A particle in a polyiamond of 43 triangles

·· ▲A ·· ·· ·· ▲B ·· ·· ·· ·· ··
·· ▼C ▲D ▼E ▲F ▼G ▲H ▼I ▲J ·· ··
·· ▲K ▼L ▲M ▼N ▲O ▼P ▲Q ▼R ▲S ··
▲T ▼U ▲V ▼W ▲X ▼Y ▲Z ▼a ▲b ▼c ▲d
▼e ▲f ▼g ▲h ▼i ▲j ▼k ▲l ▼m ▲n ▼o
·· ·· ·· ▼p ·· ▼q ·· ·· ·· ·· ··

These equilateral triangles of side 1 are joined along their common edges. Bound the lowest eigenvalue λ₁ of the continuum −∇² with hard walls. How much must be known about the higher levels?

Bounds are rounded outwards (lower ones down, upper ones up), and the tabulated levels μ are rounded down and Ritz values up. Gaps come from the printed bounds.

The area is 43√3/4, so Faber–Krahn gives λ₁ ≥ 0.9757. Along the three lattice directions, chord lengths ℓ are at most (6, 5, 5) in W, X and i; (5, 5, 5) in M and P; (6, 5, 4) in Y, a and j. Each chord costs at least π²/ℓ², |∇ψ|² is 2/3 of the three squared derivatives' sum, and no triangle, listed or not, has a smaller Σ1/ℓ² than the first, so λ₁ ≥ (2π²/3)(1/36 + 1/25 + 1/25) ≥ 0.7091.

Crouzeix–Raviart functions are linear on each triangle and match only at edge midpoints. Their lowest level μ obeys μu = 16u − 4s, where s sums u over the other edges of an edge's two triangles. By Collatz–Wielandt, the largest s/u for any positive u on the 54 inner edges bounds μ from below:

edge | u | s | s/u ≤
AC | 5 | 18 | 3.600
BG | 23 | 44 + 42 = 86 | 3.740
CD | 18 | 5 + 24 + 36 = 65 | 3.612
DE | 24 | 18 + 36 + 36 = 90 | 3.750
DL | 36 | 18 + 24 + 33 + 59 = 134 | 3.723
EF | 36 | 24 + 44 + 64 = 132 | 3.667
FG | 44 | 23 + 36 + 64 + 42 = 165 | 3.750
FN | 64 | 36 + 44 + 75 + 83 = 238 | 3.719
GH | 42 | 23 + 44 + 31 + 59 = 157 | 3.739
HI | 31 | 42 + 59 + 15 = 116 | 3.742
HP | 59 | 42 + 31 + 80 + 68 = 221 | 3.746
IJ | 15 | 31 + 25 = 56 | 3.734
JR | 25 | 15 + 50 + 26 = 91 | 3.640
KL | 33 | 36 + 26 + 59 = 121 | 3.667
KU | 26 | 33 + 21 + 43 = 97 | 3.731
LM | 59 | 36 + 33 + 75 + 75 = 219 | 3.712
MN | 75 | 64 + 59 + 75 + 83 = 281 | 3.747
MW | 75 | 59 + 75 + 66 + 81 = 281 | 3.747
NO | 83 | 64 + 75 + 80 + 90 = 309 | 3.723
OP | 80 | 59 + 83 + 90 + 68 = 300 | 3.750
OY | 90 | 83 + 80 + 88 + 85 = 336 | 3.734
PQ | 68 | 59 + 80 + 50 + 66 = 255 | 3.750
QR | 50 | 25 + 68 + 66 + 26 = 185 | 3.700
Qa | 66 | 68 + 50 + 73 + 56 = 247 | 3.743
RS | 26 | 25 + 50 + 21 = 96 | 3.693
Sc | 21 | 26 + 35 + 17 = 78 | 3.715
TU | 21 | 26 + 9 + 43 = 78 | 3.715
Te | 9 | 21 + 10 = 31 | 3.445
UV | 43 | 26 + 21 + 66 + 47 = 160 | 3.721
VW | 66 | 75 + 43 + 47 + 81 = 246 | 3.728
Vg | 47 | 43 + 66 + 26 + 40 = 175 | 3.724
WX | 81 | 75 + 66 + 88 + 74 = 303 | 3.741
XY | 88 | 90 + 81 + 74 + 85 = 330 | 3.750
Xi | 74 | 81 + 88 + 52 + 55 = 276 | 3.730
YZ | 85 | 90 + 88 + 73 + 66 = 317 | 3.730
Za | 73 | 66 + 85 + 66 + 56 = 273 | 3.740
Zk | 66 | 85 + 73 + 50 + 38 = 246 | 3.728
ab | 56 | 66 + 73 + 35 + 36 = 210 | 3.750
bc | 35 | 21 + 56 + 36 + 17 = 130 | 3.715
bm | 36 | 56 + 35 + 25 + 19 = 135 | 3.750
cd | 17 | 21 + 35 + 7 = 63 | 3.706
do | 7 | 17 + 7 = 24 | 3.429
ef | 10 | 9 + 26 = 35 | 3.500
fg | 26 | 47 + 10 + 40 = 97 | 3.731
gh | 40 | 47 + 26 + 52 + 25 = 150 | 3.750
hi | 52 | 74 + 40 + 25 + 55 = 194 | 3.731
hp | 25 | 40 + 52 = 92 | 3.680
ij | 55 | 74 + 52 + 50 + 28 = 204 | 3.710
jk | 50 | 66 + 55 + 28 + 38 = 187 | 3.740
jq | 28 | 55 + 50 = 105 | 3.750
kl | 38 | 66 + 50 + 25 = 141 | 3.711
lm | 25 | 36 + 38 + 19 = 93 | 3.720
mn | 19 | 36 + 25 + 7 = 68 | 3.579
no | 7 | 7 + 19 = 26 | 3.715

So μ ≥ 16 − 4×15/4 = 1, from DE, FG, OP, PQ, XY, ab, bm, gh and jq. Liu's bound 1/λ₁ ≤ 1/μ + (0.1893h)² allows for what such functions miss on triangles of side h. With h = 1 it gives λ₁ ≥ 0.9654. From above, take a continuous piecewise linear ψ with these values on the lattice with h = 1/2, where dots lie on the wall:

         ·               ·
       ·   ·           ·   ·
     ·   0   ·   ·   ·   3   ·   ·   ·
       ·   2   5   7   8   8   6   4   ·
         ·   6  11  13  14  13  10   6   ·
       ·   6  12  16  18  18  16  11   6   ·
     ·   5  11  16  19  20  19  15  11   5   ·
   ·   4   9  13  17  19  19  16  13   8   4   ·
 ·   2   5   9  12  14  15  14  12   8   5   2   ·
   ·   2   4   7   8   9   9   7   6   4   2   ·
     ·   ·   ·   3   ·   3   ·   ·   ·   ·   ·
               ·   ·   ·   ·
                 ·       ·

With Σψ² = 7794 and Σψψ′ = 21607 over neighbouring pairs, λ₁ ≤ 32(23382 − 21607)/(23382 + 21607) ≤ 1.263. On finer meshes, the same two methods give:

h | edges | μ | lower | upper | gap/upper | time
1/2 | 237 | 1.1509 | 1.139 | 1.253 | 9.1% | 10 ms
1/4 | 990 | 1.1782 | 1.175 | 1.214 | 3.2% | 20 ms
1/8 | 4044 | 1.188 | 1.187 | 1.201 | 1.2% | 50 ms
1/16 | 16344 | 1.1917 | 1.1915 | 1.1965 | 0.42% | 0.7 s (also bounding λ₂ to λ₅)

The finest mesh also proves λ₂ ≥ ρ = 2.5. For a normalized trial state u of energy Λ < ρ and a field σ with div σ = −Λu, let η² = ∫|σ − ∇u|². Lehmann–Goerisch gives 1/λ₁ ≤ 1/Λ + ρη²/(Λ²(ρ − Λ)).

degree | triangles | η² | lower | upper Λ | gap/upper | time
2 | 172 | 0.0087 | 1.183 | 1.2003 | 1.4% | 10 ms
4 | 172 | 0.0020 | 1.1914 | 1.1953 | 0.33% | 20 ms
2 | 312, graded | 0.0013 | 1.1926 | 1.19511 | 0.21% | 20 ms
4 | 452, graded | 9.6×10⁻⁶ | 1.193962 | 1.193981 | 0.0016% | 50 ms

Keep degree 4 without grading, whose lowest Ritz values are 1.1953, 2.506, 3.400 and 4.456. With n states, ρ must bound level n + 1 and exceed the n-th of these.

n | source of ρ | ρ | λ₁ ≥ | gap/1.1953
1 | two equal discs (Krahn–Szegő) | 1.95 | 1.1901 | 0.44%
1 | h = 1/2 | 2.39 | 1.1912 | 0.34%
1 | h = 1/4 | 2.47 | 1.1914 | 0.33%
1 | h = 1/16 | 2.50 | 1.1914 | 0.33%
2 | h = 1/16 | 3.38 | 1.1921 | 0.27%
4 | h = 1/16 | 4.97 | 1.1926 | 0.23%